Weighted Anderson clusters for a spin-(½, ½, ½, 1, ½) Heisenberg strip with five sites and three triangles per cell

Each cell n ∈ ℤ has spins aₙ, bₙ, cₙ, dₙ and fₙ of lengths ½, ½, ½, 1 and ½ (ħ = 1), and

H = Σₙ [aₙ·bₙ + dₙ·fₙ + aₙ·cₙ + cₙ·dₙ + aₙ·dₙ + bₙ·cₙ + cₙ·fₙ + dₙ·aₙ₊₁].

Bound the ground-state energy per cell, e, by sharing each coupling among its copies in a finite cluster, equally and then optimally.

Gaps come from the printed, rounded bounds.

If the translates of K add up to H, then e is at least K's lowest level. All bounds are verified and rounded outwards. On the consecutive sites a₁, b₁, c₁, d₁, f₁, a₂ (written a₁…a₂), equal shares give

K = a₁·b₁ + d₁·f₁ + a₁·c₁ + c₁·d₁ + a₁·d₁ + b₁·c₁ + c₁·f₁ + d₁·a₂.

The sectors of K begin at −3.455 for total spin ½ (9 multiplets), −2.349 for 3/2 (10), −0.192 for 5/2 (5) and 3 for 7/2 (1). So e ≥ −3.455.

On c₁…d₂, equal shares give

K = a₂·b₂ + d₁·f₁ + a₂·c₂ + (1/2) (c₁·d₁ + c₂·d₂) + a₂·d₂ + b₂·c₂ + c₁·f₁ + d₁·a₂.

The sectors of K begin at −3.45802 for total spin ½ (19 multiplets), −3.362 for 3/2 (24), −2.458 for 5/2 (16), −0.568 for 7/2 (6) and 3 for 9/2 (1). So e ≥ −3.459.

The lowest multiplet has ⟨c₁·d₁⟩ = −0.77 and ⟨c₂·d₂⟩ = −0.55. To first order, moving part of a positive coupling to a copy with a higher mean raises the level. Optimizing and rounding gives

K = a₂·b₂ + d₁·f₁ + a₂·c₂ + 0.42 c₁·d₁ + 0.58 c₂·d₂ + a₂·d₂ + b₂·c₂ + c₁·f₁ + d₁·a₂.

The sectors of K begin at −3.447 for total spin ½, −3.444 for 3/2, −2.456 for 5/2, −0.564 for 7/2 and 3 for 9/2. So e ≥ −3.447.

Matrix-product states of bond dimension χ give e ≤ −2.938 (χ = 2), −3.166 (χ = 4), −3.201 (χ = 8), −3.212 (χ = 16) and −3.213 (χ = 48). For 12 of the 26 clusters tried, picked by their results, the table has the lower bound with equal shares, that level's total spin, and the bound with optimized shares. A gap is the distance to −3.213 as a fraction of |e| ≈ 3.213.

cluster | spins | states | equal shares | total spin | gap | optimized | gap | time
a₁…a₂ | 6 | 96 | −3.455 | ½ | 7.5% | −3.455 | 7.5% | 0.02 s
d₁…f₂ | 7 | 288 | −3.397 | ½ | 5.7% | −3.390 | 5.5% | 0.04 s
d₁…a₃ | 8 | 576 | −3.447 | 0 | 7.3% | −3.343 | 4.0% | 0.05 s
f₁…c₃ | 9 | 768 | −3.470 | degenerate | 8.0% | −3.435 | 6.9% | 0.06 s
a₁…d₂ | 9 | 1152 | −3.466 | ½ | 7.9% | −3.317 | 3.2% | 0.1 s
b₁…f₂ | 9 | 1152 | −3.342 | ½ | 4.0% | −3.333 | 3.7% | 0.09 s
c₁…a₃ | 9 | 1152 | −3.496 | ½ | 8.8% | −3.320 | 3.3% | 0.08 s
d₁…b₃ | 9 | 1152 | −3.494 | ½ | 8.7% | −3.332 | 3.7% | 0.08 s
a₁…f₂ | 10 | 2304 | −3.405 | 0 | 6.0% | −3.312 | 3.1% | 0.3 s
a₁…a₃ | 11 | 4608 | −3.350 | ½ | 4.3% | −3.268 | 1.7% | 0.7 s
d₁…f₃ | 12 | 13824 | −3.327 | ½ | 3.5% | −3.265 | 1.6% | 1 s
a₁…c₃ | 13 | 18432 | −3.361 | ½ | 4.6% | −3.267 | 1.7% | 1 s

So −3.265 ≤ e ≤ −3.213. The lower bound comes from the row d₁…f₃, by a separate certificate that is not printed. Optimized, a₁…d₂ already beats the −3.327 of twelve spins with equal shares. The cluster f₁…c₃, which cuts d₁·f₁, c₁·f₁, d₁·a₂ on the left and c₃·d₃, a₃·d₃, c₃·f₃ on the right, leaves an optimized gap of 0.222, which is 2.1 times the 0.104 of a₁…d₂, which cuts d₀·a₁ on the left and d₂·f₂, c₂·f₂, d₂·a₃ on the right.

On d₁…f₃, the rounded shares below, listed from left to right, prove e ≥ −3.270. This cluster's −3.265 in the table above uses the shares before rounding. At the optimum, some state of the lowest level gives all copies of a term one mean. The means are uncertified.

term | copies' means at equal shares | new shares | common mean at the optimum | trial state
aₙ·bₙ | −0.23, −0.32 | 0.47, 0.53 | −0.270 | −0.313
dₙ·fₙ | −0.98, −0.84, −0.94 | 0.03, 0.88, 0.09 | −0.903 | −0.905
aₙ·cₙ | 0.14, 0.18 | 0.6, 0.4 | 0.171 | 0.192
cₙ·dₙ | −0.57, −0.65 | 0.91, 0.09 | −0.538 | −0.563
aₙ·dₙ | −0.56, −0.65 | 0.63, 0.37 | −0.642 | −0.651
bₙ·cₙ | −0.58, −0.54 | 0.79, 0.21 | −0.598 | −0.583
cₙ·fₙ | 0.14, 0.18 | 0.87, 0.13 | 0.146 | 0.160
dₙ·aₙ₊₁ | −0.76, −0.60 | 0.29, 0.71 | −0.630 | −0.548

With coupling J on dₙ·aₙ₊₁, the cluster c₁…d₂ has these rounded best shares. The upper bounds use χ ≤ 16.

J | equal-share bound | shares of cₙ·dₙ | e ≥ | e ≤
0.25 | −3.161 | 0.35, 0.65 | −3.115 | −2.966
0.5 | −3.223 | 0.38, 0.62 | −3.191 | −3.012
1.5 | −3.802 | 0.461, 0.539 | −3.800 | −3.561
2 | −4.207 | 0.51, 0.49 | −4.207 | −3.993